Casimir bounds for a Heisenberg magnet on a graph of ten sites and 13 bonds

Site i has spin sᵢ and spin vector Sᵢ (ħ = 1). Enclose the lowest eigenvalue E₀ of
  (a) H = S₁·S₂ + S₁·S₃ + S₂·S₄ + S₃·S₄ + S₃·S₅ + S₄·S₆ + S₅·S₆ + S₅·S₇ + S₆·S₈ + S₆·S₉ + S₇·S₉ + S₈·S₁₀ + S₉·S₁₀, with all spins 3/2
  (b) H = 3S₁·S₂ + 2S₁·S₃ + 2S₂·S₄ − S₃·S₄ + 2S₃·S₅ + 2S₄·S₆ + 2S₅·S₆ + 3S₅·S₇ − S₆·S₈ − S₆·S₉ + 2S₇·S₉ + 2S₈·S₁₀ + 3S₉·S₁₀, with all spins 1/2
  (c) H = S₁·S₂ + S₁·S₃ + 5S₂·S₄ + 5S₃·S₄ + 3S₃·S₅ + S₄·S₆ + 5S₅·S₆ + S₅·S₇ + 5S₆·S₈ + S₆·S₉ + S₇·S₉ + 3S₈·S₁₀ + 5S₉·S₁₀, with spin 1/2 on sites 1, 2, 3, 4, 8 and 9; 3/2 on sites 5, 6, 7 and 10

Bounds are rounded outwards (lower ones down, upper ones up). Percentages come from the rounded numbers as printed.

(a) Giving each term its own lowest eigenvalue, E₀ ≥ −195/4. Larger blocks can do better, and the addition of angular momenta solves some of them.

If the spins of two groups of sites add up to p ≥ q, the scalar product of their spin vectors is at least −q(p + 1). Allowing stars (a site with some of its neighbours), write H as the sum of the left sides in
  S₂·(S₁ + S₄) ≥ −(3/2)·4 = −6
  S₃·(S₁ + S₄ + S₅) ≥ −(3/2)·(11/2) = −33/4
  S₆·(S₄ + S₅ + S₈ + S₉) ≥ −(3/2)·7 = −21/2
  S₇·(S₅ + S₉) ≥ −6
  S₁₀·(S₈ + S₉) ≥ −6
So E₀ ≥ −147/4 = −36.75. Allowing bipartite blocks (two groups with every bond between them) gains nothing.

For an upper bound, take the state with
  S₂ + S₃ (spin 3) and S₁ + S₄ (spin 3) coupled to spin 0, with scalar product −12
  S₆ + S₇ + S₁₀ (spin 9/2) and S₅ + S₈ + S₉ (spin 9/2) coupled to spin 0, with scalar product −99/4
In a group of sites at its largest spin p, Sᵢ acts as sᵢ/p times the group's spin, and an inner bond gives sᵢsⱼ. A bond between separate factors of the state gives ⟨Sᵢᶻ⟩⟨Sⱼᶻ⟩. This gives ⟨H⟩ = −3 − 3 − 3 − 3 − 11/4 − 11/4 − 11/4 − 11/4 − 11/4 − 11/4 − 11/4 = −125/4 = −31.25.

Hence −36.75 ≤ E₀ ≤ −31.25, a gap of 18% of the trial energy's depth below the spectrum's mean (at 0).

(b) Term by term, E₀ ≥ −18.

Allowing stars, write H as the sum of the left sides in
  −S₃·S₄ ≥ −1/4
  −S₆·S₈ ≥ −1/4
  −S₆·S₉ ≥ −1/4
  S₄·S₆ ≥ −(1/2)·(3/2) = −3/4
  2S₁·(S₂ + S₃) ≥ −2·(1/2)·2 = −2
  S₂·(S₁ + S₄) ≥ −(1/2)·2 = −1
  S₄·(S₂ + S₆) ≥ −1
  2S₅·(S₃ + S₆ + S₇) ≥ −2·(1/2)·(5/2) = −5/2
  S₇·(S₅ + S₉) ≥ −1
  S₉·(S₇ + S₁₀) ≥ −1
  2S₁₀·(S₈ + S₉) ≥ −2
The shared terms add up: 1 + 1 = 2 for S₄·S₆, S₂·S₄, S₇·S₉; 2 + 1 = 3 for S₁·S₂, S₅·S₇; 1 + 2 = 3 for S₉·S₁₀. So E₀ ≥ −12. Allowing bipartite blocks gains nothing.

For an upper bound, take 2a − 2b + c − d, where a = (1,2)(3,5)(4,6)(7,9)(8,10), b = (1,2)(3,8)(4,6)(5,7)(9,10), c = (1,3)(2,4)(5,6)(7,9)(8,10), d = (1,3)(2,9)(4,6)(5,7)(8,10) are products of singlets (↑↓ − ↓↑)/√2. Between two of them, Sᵢ·Sⱼ is −3/4 or 3/4 times the overlap if their bonds link i to j in an odd or even number of steps, and otherwise 0. So
  ⟨a|H|a⟩ = (3/4)(−3 − 2 − 2 − 2 − 2) = −33/4
  ⟨a|b⟩ = −1/4, ⟨a|H|b⟩ = (−3/16)(−3 − 2 − 2 − 3 − 2 − 2 − 3) = 51/16
  ⟨a|c⟩ = 1/4, ⟨a|H|c⟩ = (3/16)(−3 − 2 − 2 + 1 − 2 − 2 − 2 − 2 − 2) = −3
  ⟨a|d⟩ = −1/4, ⟨a|H|d⟩ = (−3/16)(−3 − 2 − 2 − 2 − 3 − 2 − 2) = 3
  ⟨b|H|b⟩ = (3/4)(−3 − 2 − 3 − 3) = −33/4
  ⟨b|c⟩ = −1/16, ⟨b|H|c⟩ = (−3/64)(−3 − 2 − 2 + 1 − 2 − 2 − 2 − 3 + 1 + 1 − 2 − 2 − 3) = 15/16
  ⟨b|d⟩ = 1/4, ⟨b|H|d⟩ = (3/16)(−3 − 2 − 2 − 3 − 2 − 3) = −45/16
  ⟨c|H|c⟩ = (3/4)(−2 − 2 − 2 − 2 − 2) = −15/2
  ⟨c|d⟩ = −1/4, ⟨c|H|d⟩ = (−3/16)(−2 − 2 − 2 − 2 − 3 + 1 − 2 − 2) = 21/8
  ⟨d|H|d⟩ = (3/4)(−2 − 2 − 3 − 2) = −27/4
and ⟨H⟩ = [4·(−33/4) − 8·(51/16) + 4·(−3) − 4·3 + 4·(−33/4) − 4·(15/16) + 4·(−45/16) − 15/2 − 2·(21/8) − 27/4]/[4 − 8·(−1/4) + 4·(1/4) − 4·(−1/4) + 4 − 4·(−1/16) + 4·(1/4) + 1 − 2·(−1/4) + 1] = −200/21 ≤ −9.5238.

Hence −12 ≤ E₀ ≤ −9.5238, a gap of 26% of the trial energy's depth below the spectrum's mean (at 0). Numerically (uncertified) E₀ ≈ −10.0568, so the lower bound has 78% of the slack.

(c) Term by term, E₀ ≥ −221/4.

Allowing stars, write H as the sum of the left sides in
  3S₉·S₁₀ ≥ −3·(1/2)·(5/2) = −15/4
  S₂·(S₁ + S₄) ≥ −1
  S₃·(S₁ + S₄ + S₅) ≥ −(1/2)·(7/2) = −7/4
  4S₄·(S₂ + S₃) ≥ −4·(1/2)·2 = −4
  S₅·(S₃ + S₆) ≥ −(3/2)·3 = −9/2
  S₅·(S₃ + S₆ + S₇) ≥ −(3/2)·(9/2) = −27/4
  2S₆·(S₅ + S₈) ≥ −2·(3/2)·3 = −9
  S₆·(S₄ + S₅ + S₈ + S₉) ≥ −(3/2)·4 = −6
  2S₈·(S₆ + S₁₀) ≥ −2·(1/2)·4 = −4
  S₉·(S₇ + S₁₀) ≥ −(1/2)·4 = −2
  S₁₀·(S₈ + S₉) ≥ −1·(5/2) = −5/2
Here 3 + 1 + 1 = 5 for S₉·S₁₀; 1 + 4 = 5 for S₂·S₄, S₃·S₄; 1 + 1 + 1 = 3 for S₃·S₅; 1 + 1 + 2 + 1 = 5 for S₅·S₆; 2 + 1 + 2 = 5 for S₆·S₈; 2 + 1 = 3 for S₈·S₁₀. So E₀ ≥ −181/4 = −45.25. Allowing bipartite blocks gains nothing.

For an upper bound, take the state with
  S₁₀ and S₉ coupled to spin 1 up, with scalar product −5/4 and ⟨S₉ᶻ⟩ = −1/4, ⟨S₁₀ᶻ⟩ = 5/4
  S₂ + S₃ (spin 1) and S₁ + S₄ (spin 1) coupled to spin 0, with scalar product −2
  S₅ + S₈ (spin 2) and S₆ coupled to spin 1/2 down, with scalar product −9/2 and ⟨S₅ᶻ⟩ = −3/4, ⟨S₆ᶻ⟩ = 1/2, ⟨S₈ᶻ⟩ = −1/4
  S₇ᶻ = 3/2
The moments follow from a rule: if spins p and q are coupled to total spin S with Sᶻ = S, the first has the mean z component [S(S+1) + p(p+1) − q(q+1)]/(2S + 2). This gives ⟨H⟩ = −1/2 − 1/2 + 5·(−1/2) + 5·(−1/2) + 5·(−27/8) + (−3/4)·(3/2) + 5·(−9/8) + (1/2)·(−1/4) + (3/2)·(−1/4) + 3·(−1/4)·(5/4) + 5·(−5/4) = −597/16 = −37.3125.

Hence −45.25 ≤ E₀ ≤ −37.3125, a gap of 21% of the trial energy's depth below the spectrum's mean (at 0). Numerically E₀ ≈ −41.5034, so the upper bound has 53% of the slack.